Lattice gas on a chain with the infinite-range repulsion 81(2/3)ʳ

Each site of an infinite chain holds at most one classical particle, and every pair at distance r costs V(r) = 81(2/3)ʳ. Bound the least energy per site, E₀, over all configurations of density θ = 4/15, 5/13, 7/17, 5/9 or 2/3.

Bounds, including those on the terms of a sum, are rounded outwards (lower ones down, upper ones up). Values marked “about” are rounded to the nearest, and percentages come from the printed numbers.

Number the particles along the chain. The distance from one to its k-th successor is an integer with mean k/θ. If a potential U is convex, Jensen's inequality says that it costs least when that distance takes only the two nearest integers. Summing over k gives Hubbard's lower bound. Here V is convex, with second differences 6, 4, 8/3, …, so take U = V.

At θ = 4/15, k = 1 to 4 cost at least (U(3) + 3U(4))/4 = 18, (U(7) + U(8))/2 ≥ 3.9506, (3U(11) + U(12))/4 ≥ 0.8584 and U(15) ≥ 0.1849 per particle. Each further 4 in k adds 15 to the distances, and all those terms add at least 0.0526. The sum, times θ, gives E₀ ≥ 6.1457. Particles at ⌊k/θ⌋ repeat 100100010001000 and have just these distances, so they are a ground state, and the same series, rounded up, gives E₀ ≤ 6.1458. Allowing real distances k/θ would give about 6.0428, which is 1.7% below that, and keeping only k = 1 would give 4.8000, or 22% below. The bound has a kink in θ wherever k/θ is an integer r, so the chemical potential jumps by Σ r[V(r−1) − 2V(r) + V(r+1)], here over r = 15, 30, …, which is about 0.465.

At θ = 5/13, k = 1 to 5 cost at least (2U(2) + 3U(3))/5 = 28.8, (4U(5) + U(6))/5 ≥ 9.9555, (U(7) + 4U(8))/5 ≥ 3.4765, (3U(10) + 2U(11))/5 ≥ 1.2173 and U(13) ≥ 0.4161 per particle. Each further 5 in k adds 13 to the distances, and all those terms add at least 0.2265. The sum, times θ, gives E₀ ≥ 16.958. Particles at ⌊k/θ⌋ repeat 1010010100100 and have just these distances, so they are a ground state, and the same series, rounded up, gives E₀ ≤ 16.959. Allowing real distances k/θ would give about 16.662, which is 1.8% below that, and keeping only k = 1 would give 11.076, or 35% below. The jump in chemical potential is a sum over r = 13, 26, …, which is about 0.911.

At θ = 7/17, k = 1 to 7 cost at least (4U(2) + 3U(3))/7 ≥ 30.8571, (U(4) + 6U(5))/7 ≥ 11.4285, (5U(7) + 2U(8))/7 ≥ 4.2892, (2U(9) + 5U(10))/7 ≥ 1.6053, (6U(12) + U(13))/7 ≥ 0.5945, (3U(14) + 4U(15))/7 ≥ 0.2246 and U(17) ≥ 0.0822 per particle. Each further 7 in k adds 17 to the distances, and all those terms add at least 0.0498. The sum, times θ, gives E₀ ≥ 20.230. Particles at ⌊k/θ⌋ repeat 10101001010010100 and have just these distances, so they are a ground state, and the same series, rounded up, gives E₀ ≤ 20.231. Allowing real distances k/θ would give about 19.888, which is 1.7% below that, and keeping only k = 1 would give 12.705, or 37% below. The jump in chemical potential is a sum over r = 17, 34, …, which is about 0.233.

At θ = 5/9, k = 1 to 5 cost at least (U(1) + 4U(2))/5 = 39.6, (2U(3) + 3U(4))/5 = 19.2, (3U(5) + 2U(6))/5 ≥ 9.2444, (4U(7) + U(8))/5 ≥ 4.4246 and U(9) ≥ 2.1069 per particle. Each further 5 in k adds 9 to the distances, and all those terms add at least 1.9917. The sum, times θ, gives E₀ ≥ 42.537. Particles at ⌊k/θ⌋ repeat 110101010 and have just these distances, so they are a ground state, and the same series, rounded up, gives E₀ ≤ 42.538. Allowing real distances k/θ would give about 41.870, which is 1.6% below that, and keeping only k = 1 would give 22.000, or 48% below. The jump in chemical potential is a sum over r = 9, 18, …, which is about 3.33.

At θ = 2/3, k = 1 to 2 cost at least (U(1) + U(2))/2 = 45 and U(3) = 24 per particle. Each further 2 in k adds 3 to the distances, and all those terms add at least 29.052. The sum, times θ, gives E₀ ≥ 65.368. Particles at ⌊k/θ⌋ repeat 110 and have just these distances, so they are a ground state, and the same series, rounded up, gives E₀ ≤ 65.369. Allowing real distances k/θ would give about 64.507, which is 1.3% below that, and keeping only k = 1 would give 30.000, or 54% below. The jump in chemical potential is a sum over r = 3, 6, …, which is about 24.2.